E⊗e Jahn–Teller model: lowest level of a sector

A doublet (σz = ±1, σ₊ = σ₋† = |↑⟩⟨↓|) couples to the two circular components a and b of an untruncated vibration. In units of a's quantum,
H = a†a + b†b + 0.4(aσ₊ + a†σ₋) + 0.4(b†σ₊ + bσ₋).
Enclose the lowest energy E among the states that H connects to |0,0,↓⟩ (no quanta in a, none in b).

Bounds are rounded outwards (lower ones down, upper ones up). Gaps, misses and percentage errors come from the printed numbers.

aσ₊ annihilates |0,0,↓⟩, and b†σ₊ and a†σ₋ alternately generate |0,0,↓⟩, |0,1,↑⟩, |1,1,↓⟩, |1,2,↑⟩, |2,2,↓⟩, …. In this chain d(n) = ⟨n|H|n⟩ and β(n) = ⟨n−1|H|n⟩², counting sites from 0.
|j,j,↓⟩: d(2j) = j + j = 2j, β(2j) = 0.16j.
|j,j+1,↑⟩: d(2j+1) = j + (j+1) = 2j + 1, β(2j+1) = 0.16(j+1).
Thus d = 0, 1, 2, 3, 4, 5, 6, 7, … and β = 0, 0.16, 0.16, 0.32, 0.32, 0.48, 0.48, 0.64, ….

For any weight q > 0, a link can lower the energy by at most qψ(n)² + (β/q)ψ(n−1)², by a completed square. So H ≥ diag R, with R(n) = d(n) − q(n) − β(n+1)/q(n+1) and q(0) = 0. The weights q(2j) = j and q(2j+1) = j+1 give
R(2j) = 2j − j − 0.16 = j − 0.16,
R(2j+1) = 2j + 1 − (j+1) − 0.16 = j − 0.16.
So R = −0.16, −0.16, 0.84, 0.84, 1.84, … and E ≥ R(0) = −0.16.

Now keep sites 0 to 3 exact. For the tail, q(2j) = 1.25j and q(2j+1) = 1.25(j+1) give
R(2j) = 2j − 1.25j − 0.128 = 0.75j − 0.128,
R(2j+1) = 2j + 1 − 1.25(j+1) − 0.128 = 0.75j − 0.378.
Beyond site 3, R(n) ≥ R(5) = 1.122 ≥ x = −0.1495, so there the pivots of H − x, eliminated inwards by p(n) = d(n) − x − β(n+1)/p(n+1), are at least q(n). From q(4) = 2.5, rounding down:
p(3): 3.1495 − 0.32/2.5 → 3.0215
p(2): 2.1495 − 0.32/3.0215 → 2.0435
p(1): 1.1495 − 0.16/2.0435 → 1.0712
p(0): 0.1495 − 0.16/1.0712 → 0.0001
All are positive, so E ≥ −0.1495. The state ψ = (100, −37, 7, −1) has Σψ² = 11419 and Σdψ² = 1369 + 98 + 3 = 1470, and the links subtract 2(3700√0.16 + 259√0.16 + 7√0.32) ≥ 3175.1, so ⟨H⟩ ≤ (1470 − 3175.1)/11419 ≤ −0.1493.

The coupling lowers the level by S = d(0) − E ≈ 0.149. Each row is a separate certificate, whose pivots keep more digits than the worked ones.
last site kept | lower (pivots) | upper (chain cut there) | gap/S | time
1 | −0.156 | −0.140 | 0.11 | 4 ms
2 | −0.14949 | −0.14891 | 0.0039 | 4 ms
3 | −0.149382 | −0.149361 | 1.4e-4 | 4 ms
4 | −0.14937369 | −0.14937329 | 2.7e-6 | 5 ms
5 | −0.1493735842 | −0.1493735768 | 5.0e-8 | 3 ms

The bound −0.16 misses by 7.1% of S, of which 45% is ⟨R⟩ − R(0) and 55% the dropped squares. Uncertified, ⟨a†a⟩ ≈ 0.00482, ⟨b†b⟩ ≈ 0.127 and ⟨σz⟩ ≈ −0.756.

Second-order perturbation theory about site 0 gives 0 − 0.16/1 ≈ −0.1600, which is too low by 7.1% of S. Fourth order adds (0.16/1²)(0.16/1 − 0.16/2) ≈ 0.0128, and the sum, −0.1472, is too high by 1.5% of S.

With the couplings scaled by λ, new round weights, and the miss and S taken from each row's upper bound:
λ | bound from the least R | E | its miss/S
0.25 | −0.0100000 | [−0.0099507, −0.0099506] | 0.50%
0.5 | −0.040000 | [−0.039241, −0.039240] | 1.9%
1.5 | −0.3600 | [−0.3151, −0.3150] | 14%
2 | −0.5700 | [−0.5236, −0.5235] | 8.9%
3 | −1.152 | [−1.042, −1.041] | 11%